A Delsarte–Yudin test of the harmonic frame {0, 1, 2, 4, 5} modulo 8 as a ground state of −r on ℂP⁴

N = 8 pure states of a system with 5 levels act as classical particles. Unit vectors x and y have the distance r = √(1 − |⟨x,y⟩|²). The energy E sums −r over all 28 pairs, and E₀ is its minimum. The candidate is the states with amplitudes ω^(ja)/√5, where ω = exp(2πi/8), a runs over 0, 1, 2, 4, 5, and j = 0, …, 7.

Bounds are rounded outwards (lower ones down, upper ones up). Unlike other decimals, differences from a bound (also as percentages) use its printed value.

Among the a, the differences 1, 2, …, 4 modulo 8 occur 3, 2, 3, 4 times. So |Σ ω^(ja)|² = 1, 5, 1, 1 for j = 1, …, 4, and dividing by 25 gives the squared overlaps.

With t = |⟨x,y⟩|², a pair has f(t) = −(1 − t)^(1/2). The zonal polynomials of ℂP⁴ are P₁ = (5t − 1)/4, P₂ = (21t² − 12t + 1)/10, P₃ = (84t³ − 84t² + 21t − 1)/20, … Decimals are calculated from unrounded values, and then rounded.
t | partners n | f | P₁ | P₂ | P₃
1/25 | 5 | −0.9797959 | −1/5 | 173/3125 | −1129/78125
1/5 | 2 | −0.8944272 | 0 | −7/125 | 16/625
So E/N = ½ Σ n f = −3.343917. The candidate's structure factors S_k = 1 + Σ n P_k are S₁ = 0, S₂ = 728/625, S₃ = 15296/15625, so it's a 1-design. Any configuration's S_k are sums of squares, and for h = Σ c_k P_k,
2E/N = 8c₀ − h(1) + Σ n (f − h) + Σ_(k≥1) c_k S_k.
A bound needs h ≤ f and c₁, c₂, … ≥ 0.

Interpolating f at its own 1/25, 1/25, 1/5, 1/5 gives Newton coefficients −0.9797959, 0.5103104, 0.1452753, 0.08666137, and h = −0.8894175 + 0.4777741 P₁ + 0.09889119 P₂ + 0.02063366 P₃. It proves E₀/N ≥ −3.41162, and misses the candidate by (c₂S₂ + c₃S₃)/2 ≈ 0.0677.

With S₁ = 0 the 7 partners have the mean t = 3/35, so Jensen's inequality suggests a tangent there. At t = 3/35, f = −0.9561829 and f′ = 0.5229125, so the tangent is h = −0.8964215 + 0.41833 P₁. The slack f − h = (t − 3/35)² f⁽²⁾(ξ)/2 is nonnegative, like every derivative of f. Hence E₀/N ≥ (8c₀ − h(1))/2 ≈ (8 × (−0.8964215) − (−0.47809))/2, and
−3.34665 ≤ E₀/N ≤ −3.34391.

These bounds differ by 0.00274, which is 1.2% of the 0.233 saved over random positions. Of the slack, 26.8% comes from t = 1/25 and 73.2% from t = 1/5. The candidate is not a ground state: numerical descent reaches a verified E/N ≤ −3.34647, which is below the candidate's E/N by 0.00255, or 93% of the gap. So −3.34665 ≤ E₀/N ≤ −3.34647.